Lower bounds from smaller clusters, for charges (−1, −1, −1, −1, +3) of masses (3, 3, 3, 2, 1) in a plane

Five point charges move in a continuous plane, with H = Σ pᵢ²/2mᵢ + Σᵢ<ⱼ qᵢqⱼ/rᵢⱼ and ħ = 1. Particles 1 to 5 have charges −1, −1, −1, −1, +3 and masses 3, 3, 3, 2, 1. E is the bottom of the spectrum, at zero total momentum. No exclusion principle is imposed, as if identical particles were bosons or all had different internal states. Labels such as 15 name groups of particles. Bound E by splitting H.

Bounds are rounded outwards (lower ones down, upper ones up). Gaps, and percentages of them, come from the printed numbers.

If H is split into pieces, E is at least the sum of their ground energies. An attraction −g/r with kinetic energy νk²/2, where the momentum k is conjugate to the separation, has the ground energy −2g²/ν. An isolated pair has ν = 1/mᵢ + 1/mⱼ:
attracting pairs | g | ν | energy alone
15, 25, 35 | 3 | 4/3 | −13.5
45 | 3 | 1.5 | −12

Drop the repulsions (12, 13, 14, 23, 24, 34) and divide each particle's kinetic energy equally among its attractions. Rounded down, the pairs get ν₁₅ = ν₂₅ = ν₃₅ = 7/12; ν₄₅ = 0.75, so E ≥ −2[3 × 9/(7/12) + 9/0.75] ≥ −116.58. Better, particle 5 gives 0.29 to 15, 0.29 to 25, 0.29 to 35 and 0.13 to 45. Then ν₁₅ = ν₂₅ = ν₃₅ = 0.6233; ν₄₅ = 0.63, and E ≥ −2[3 × 9/0.6233 + 9/0.63] ≥ −115.21.

At zero total momentum p₁ can be eliminated, and any combination Σcₙpₙ with cⱼ − cᵢ = 1 (and c₁ = 0) is conjugate to the separation of i and j. A semidefinite program picks
k₁₅ = 0.6p₂ + 0.6p₃ + 0.6p₄ + p₅, ν₁₅ = 0.925
k₂₅ = −0.6p₂ + 0.4p₅, ν₂₅ = 0.925
k₃₅ = −0.6p₃ + 0.4p₅, ν₃₅ = 0.925
k₄₅ = −0.69p₄ + 0.31p₅, ν₄₅ = 1.048
To three decimals, Σνk² is 0.666p₂² + 0.666p₃² + 0.832p₄² + 1.322p₅² + 0.666p₂·p₃ + 0.666p₂·p₄ + 0.666p₂·p₅ + 0.666p₃·p₄ + 0.666p₃·p₅ + 0.662p₄·p₅, and twice the kinetic energy is 0.667p₂² + 0.667p₃² + 0.833p₄² + 1.333p₅² + 0.667p₂·p₃ + 0.667p₂·p₄ + 0.667p₂·p₅ + 0.667p₃·p₄ + 0.667p₃·p₅ + 0.667p₄·p₅. Unrounded, the latter minus the former is positive semidefinite. So E ≥ −2[3 × 9/0.925 + 9/1.048] ≥ −75.56.

A triple can also keep part of a repulsion. Each takes a positive part of the kinetic form, which fixes its three ν (rounded here, with their shares of the isolated values; the rest of each is spent in triples that lack that pair). Its energy is at least inf (hφ)/φ for its Hamiltonian h and any φ > 0 (Barta). Here log φ is a polynomial of 255 terms in compactified distances, and Bernstein expansions verify the infimum. With optimized shares:
125 (and likewise 135, 235): potential −1.065/r₁₅ − 1.065/r₂₅ + 1/r₁₂, with ν₁₅ = 0.4129 (31%), ν₂₅ = 0.4129 (31%), ν₁₂ = 0.1184 (18%). Its pair 15 alone would have −5.494, and the triple is above −6.791.
145 (and likewise 245, 345): potential −0.87/r₁₅ − 1/r₄₅ + 1/r₁₄, with ν₁₅ = 0.3282 (25%), ν₄₅ = 0.4257 (28%), ν₁₄ = 0.1343 (16%). Its pair 45 alone would have −4.698, and the triple is above −5.327.
So E ≥ −3 × 6.791 − 3 × 5.327 ≥ −36.36.

From above, 300 correlated Gaussians give E ≤ −31.06, in ball arithmetic. Relative to that energy:
pieces | E ≥ | gap | seconds
pairs, equal shares | −116.58 | 275% | –
pairs, tuned shares | −115.21 | 271% | –
pairs, mixed momenta | −75.56 | 143% | 0.03
triples | −36.36 | 17% | 120
Thus −36.36 ≤ E ≤ −31.06, from the row for triples. Triples close 88% of the gap that pairs leave.

The rest is uncertified. The triples' own trial energies add up to −35.99, so up to about 7.0% of their gap comes from bounding them, and the rest from the splitting. With the repulsions dropped, the best triples would give about −72.7. In the Gaussian state the repulsion is 14.0 (12, 13, 23) and 10.7 (14, 24, 34), or 56% of the pairs' gap of 44.50. Each triple's mean in that state exceeds its bound. The last column is the loss, relative to |E|, of the best splitting without that triple and its copies.
triple | mean | excess, over all copies | loss without it
125 (×3) | −5.899 | 2.676 | 61%
145 (×3) | −4.457 | 2.610 | 48%

The relaxations' optimal ⟨1/r⟩, beside the Gaussian state's:
pairs | coupling | pairs' optimum | triples' optimum | Gaussians
12, 13, 23 | +1 | dropped | 3.8 | 4.66
14, 24, 34 | +1 | dropped | 3.1 | 3.58
15, 25, 35 | −3 | 13.0 | 8.1 | 7.81
45 | −3 | 11.5 | 6.5 | 5.54